The hyperfine ground state of a donor with 29 nuclei

A spin 1/2, S₁, has H = Σ A S₁·I (model values, MHz) with 1 × ³¹P (I = 1/2, A = 30), 2 × ²⁹Si (I = 1/2, A = 5), 2 × ²⁹Si (I = 1/2, A = 4) and 24 × ²⁹Si (I = 1/2, A = 1). Bound the lowest energy E₀.

Bounds are rounded outwards (lower ones down, upper ones up), term by term in the sums for δ. Errors come from the printed bounds.

E₀ is at least the sum of the minima of H's parts, and for spins a ≤ b a dot product lies between −a(b+1) and ab. Nucleus by nucleus, E₀ ≥ −30×(1/2)×(1/2 + 1) − 2×5×(1/2)×(1/2 + 1) − 2×4×(1/2)×(1/2 + 1) − 24×1×(1/2)×(1/2 + 1) = −54.

Call the groups' total spins S₂ to S₅. A star of bonds has no sign problem, so by Perron–Frobenius the ground state has each at its largest size, K = 1/2 for S₂, 2×1/2 = 1 for S₃, 2×1/2 = 1 for S₄ and 24×1/2 = 12 for S₅. Lieb–Mattis gives its total spin, S = |1/2 + 1 + 1 + 12 − 1/2| = 14. The collinear state gives E₀ ≤ −(1/2)×(30×1/2 + 5×1 + 4×1 + 1×12) = −18, and group by group E₀ ≥ −30×(1/2)×(1/2 + 1) − 5×(1/2)×(1 + 1) − 4×(1/2)×(1 + 1) − 1×(1/2)×(12 + 1) = −38.

Slice the couplings into nested layers, each with one coupling to a sum of spins S(…):
  25 S₁·S₂ ≥ −25×(1/2)×(1/2 + 1) = −18.75
  S₁·S(2,3) ≥ −1×(1/2)×(3/2 + 1) = −1.25
  3 S₁·S(2,3,4) ≥ −3×(1/2)×(5/2 + 1) = −5.25
  S₁·S(2,3,4,5) ≥ −1×(1/2)×(29/2 + 1) = −7.75
So E₀ ≥ −33.

For spin 1/2 and A > 0 the ground state has every group up and the central spin down, mixed with single flip-flops. Its energy is −ΣAK/2 − δ, where the secular equation reads δ = Σ A²K/(2ΣAK + 2δ − A). Here 2ΣAK = 72 and A²K = 30²×1/2 = 450, 5²×1 = 25, 4²×1 = 16, 1²×12 = 12. The right side falls with δ, so upper and lower bounds alternate, starting from half the largest A:
  δ ≤ 15 gives δ ≥ 450/72 + 25/97 + 16/98 + 12/101 ≥ 6.25 + 0.257 + 0.163 + 0.118 = 6.788
  δ ≥ 6.788 gives δ ≤ 450/55.576 + 25/80.576 + 16/81.576 + 12/84.576 ≤ 8.098 + 0.311 + 0.197 + 0.142 = 8.748
  δ ≤ 8.748 gives δ ≥ 450/59.496 + 25/84.496 + 16/85.496 + 12/88.496 ≥ 7.5635 + 0.2958 + 0.1871 + 0.1355 = 8.1819
  δ ≥ 8.1819 gives δ ≤ 450/58.3638 + 25/83.3638 + 16/84.3638 + 12/87.3638 ≤ 7.7103 + 0.2999 + 0.1897 + 0.1374 = 8.3373
So E₀ ≥ −(72/4 + 8.3373) = −26.3373, and E₀ ≤ −26.1819.

From above, couple spins of sizes a and b to c (a ⊗ b → c), step by step. In a coupled state Sᵢ acts as gᵢS(X) (projection theorem), with g = 1 at first. Joining X to Y adds the energy G times the product S(X)·S(Y), where G = Σ A gᵢgⱼ over the bonds between them:
  S₁ with S₂, 1/2 ⊗ 1/2 → 0: product (0 − 0.75 − 0.75)/2 = −0.75, G = 30, energy −22.5.
  S₃ with S₄, 1 ⊗ 1 → 0: product (0 − 2 − 2)/2 = −2, G = 0, energy 0.
So E₀ ≤ −22.5, with S = 12 carried by S₅.

Diagonalizing 5 states certifies −26.304 ≤ E₀ ≤ −26.303 MHz. Measured from the upper end, and relative to the 8.303 that it gains below the collinear state, the errors are 334% for nuclei, 141% for groups, 81% for layers, 0.41% for δ's lower bound on E₀ and 46% for the coupled state. At total Sᶻ = 14, ⟨Sᶻ⟩ ≈ −0.283 for S₁, 0.295 for S₂, 0.994 for S₃, 0.997 for S₄ and 11.998 for S₅, which add up to it apart from rounding.